The fourth electron miniband of a CdTe/CdMgTe superlattice with six layers in 13.5 nm

At zero in-plane momentum, an electron's envelope u(z) has H = −(d/dz) p (d/dz) + V, with p = (38.1/m) meV nm² for a relative mass m. These model layers repeat without end:

layer | material | d (nm) | V (meV) | m
1 | Cd0.7Mg0.3Te | 1.5 | 360 | 0.12
2 | CdTe | 2.5 | 0 | 0.1
3 | Cd0.7Mg0.3Te | 0.8 | 360 | 0.12
4 | CdTe | 3.5 | 0 | 0.1
5 | Cd0.7Mg0.3Te | 1.2 | 360 | 0.12
6 | CdTe | 4 | 0 | 0.1

Enclose miniband 4 for all Bloch vectors, in meV.

All bounds are rounded outwards (lower ones down, upper ones up). Widths, gaps and percentages come from the printed bounds.

A free (Neumann) cut lets u jump, so it can only lower the levels. A hard (Dirichlet) one forces u = 0, and can only raise them. Neither leaves any dependence on the Bloch vector. Cutting all six interfaces leaves boxes with levels V + p(jπ/d)², from j = 0 if free and j = 1 if hard. Here p ≈ 317.50, 381.00, 317.50, 381.00, 317.50, 381.00 and pπ²/d² ≈ 1392.7, 601.65, 4896.2, 306.96, 2176.1, 235.02. Rounded outwards, the free levels start 0, 0, 0, 235, 306 and the hard ones 236, 307, 602, 941, 1228.

Cutting through the middles of layers 1, 3 and 5 leaves three wells.

between layers | lowest free levels ≥ | lowest hard levels ≤
1 and 3 | 93.5, 479.7 | 276.1, 1114.3
3 and 5 | 63.5, 325.9 | 179.1, 720.9
5 and 1 | 65.7, 282.6, 680.3 | 130.1, 523.2, 1183.3

Sorted, these put miniband 4 in [282.6, 523.2] and miniband 5 above 325.9, which doesn't separate them.

Each level is certified by a count. A layer's solution with end values u and w gives ⟨H − E⟩ = a(u² + w²) − 2buw, where q = √(|E − V|/p), a = pq cot qd and b = pq/sin qd (hyperbolic if E < V). Adding these forms gives an exact Schur complement, a cyclic matrix in which neighbouring interfaces couple by −b (the last by +b if u is antiperiodic). So the levels below E number Σ ⌊qd/π⌋, over layers with E > V, plus that matrix's negative pivots (Wittrick–Williams).

By Floquet theory the bottom of miniband 4 is the fourth antiperiodic level. At E = 329.1, with p and q unrounded in the later columns:

layer | E − V | q | qd | a | b
1 | −30.9 | 0.3120 | 0.468 | 226.896 | 204.135
2 | 329.1 | 0.9294 | 2.323 | −331.667 | 485.170
3 | −30.9 | 0.3120 | 0.250 | 405.081 | 392.785
4 | 329.1 | 0.9294 | 3.253 | 3168.397 | −3188.123
5 | −30.9 | 0.3120 | 0.374 | 276.829 | 258.503
6 | 329.1 | 0.9294 | 3.718 | 545.221 | −650.118

From the interface before layer 1, the diagonal is 772.117, −104.771, 73.414, 3573.478, 3445.226, 822.050 and the corner entry −650.118. These rounded entries have pivots 772, −159, 1556, 3474, 520, 0.30, of the same signs as the exact ones, so the count is 2 + 1 = 3 and the bottom is above 329.1.

The top of miniband 4 is the fourth periodic level. At E = 383.9:

layer | E − V | q | qd | a | b
1 | 23.9 | 0.2744 | 0.412 | 199.58 | 217.76
2 | 383.9 | 1.0038 | 2.509 | −522.23 | 647.30
3 | 23.9 | 0.2744 | 0.219 | 390.48 | 400.08
4 | 383.9 | 1.0038 | 3.513 | 981.08 | −1052.99
5 | 23.9 | 0.2744 | 0.329 | 254.95 | 269.42
6 | 383.9 | 1.0038 | 4.015 | 320.30 | −498.86

From the interface before layer 1, the diagonal is 519.88, −322.65, −131.75, 1371.56, 1236.03, 575.25 and the corner entry 498.86. These rounded entries have pivots 520, −414, 881, 1190, 304, −0.39, of the same signs as the exact ones, so the count is 2 + 2 = 4 and the top is below 383.9.

Bisecting on the same count gives the levels for each choice of cut:

cut at | bottom ≥ | top ≤ | excess over the last row's width | time
every interface | 235 | 941 | 1191% | –
every barrier | 282.6 | 523.2 | 340% | 0.5 s
middle of layer 1 only | 316.0 | 395.7 | 46% | 68 ms on average
middle of layer 2 only | 204 | 447 | 344% | –
middle of layer 3 only | 322.3 | 383.9 | 13% | –
middle of layer 4 only | 213 | 445 | 324% | –
middle of layer 5 only | 320 | 426 | 94% | –
middle of layer 6 only | 199 | 388 | 246% | –
no cut | 329.15 | 383.83 | – | 62 ms

The free cut in layer 1 loses about 13 at the bottom. Adding γu² just after it and subtracting γu² just before it changes nothing in the uncut crystal, but makes the bound 325.74 at γ = −70, 329.15 at γ = −140 and 312.03 at γ = −280 meV nm. These γ are chosen from the uncut crystal's edge state, as about half, once and twice its p(du/dz)/u ≈ −140 there.

With no cut, the bottom is also at most 329.16 and the top at least 383.82, so the width lies in [54.66, 54.68]. Miniband 3 ends in [199.83, 199.84], so the gap below lies in [129.31, 129.33]. Miniband 5 starts in [450.40, 450.41], so the gap above lies in [66.57, 66.59].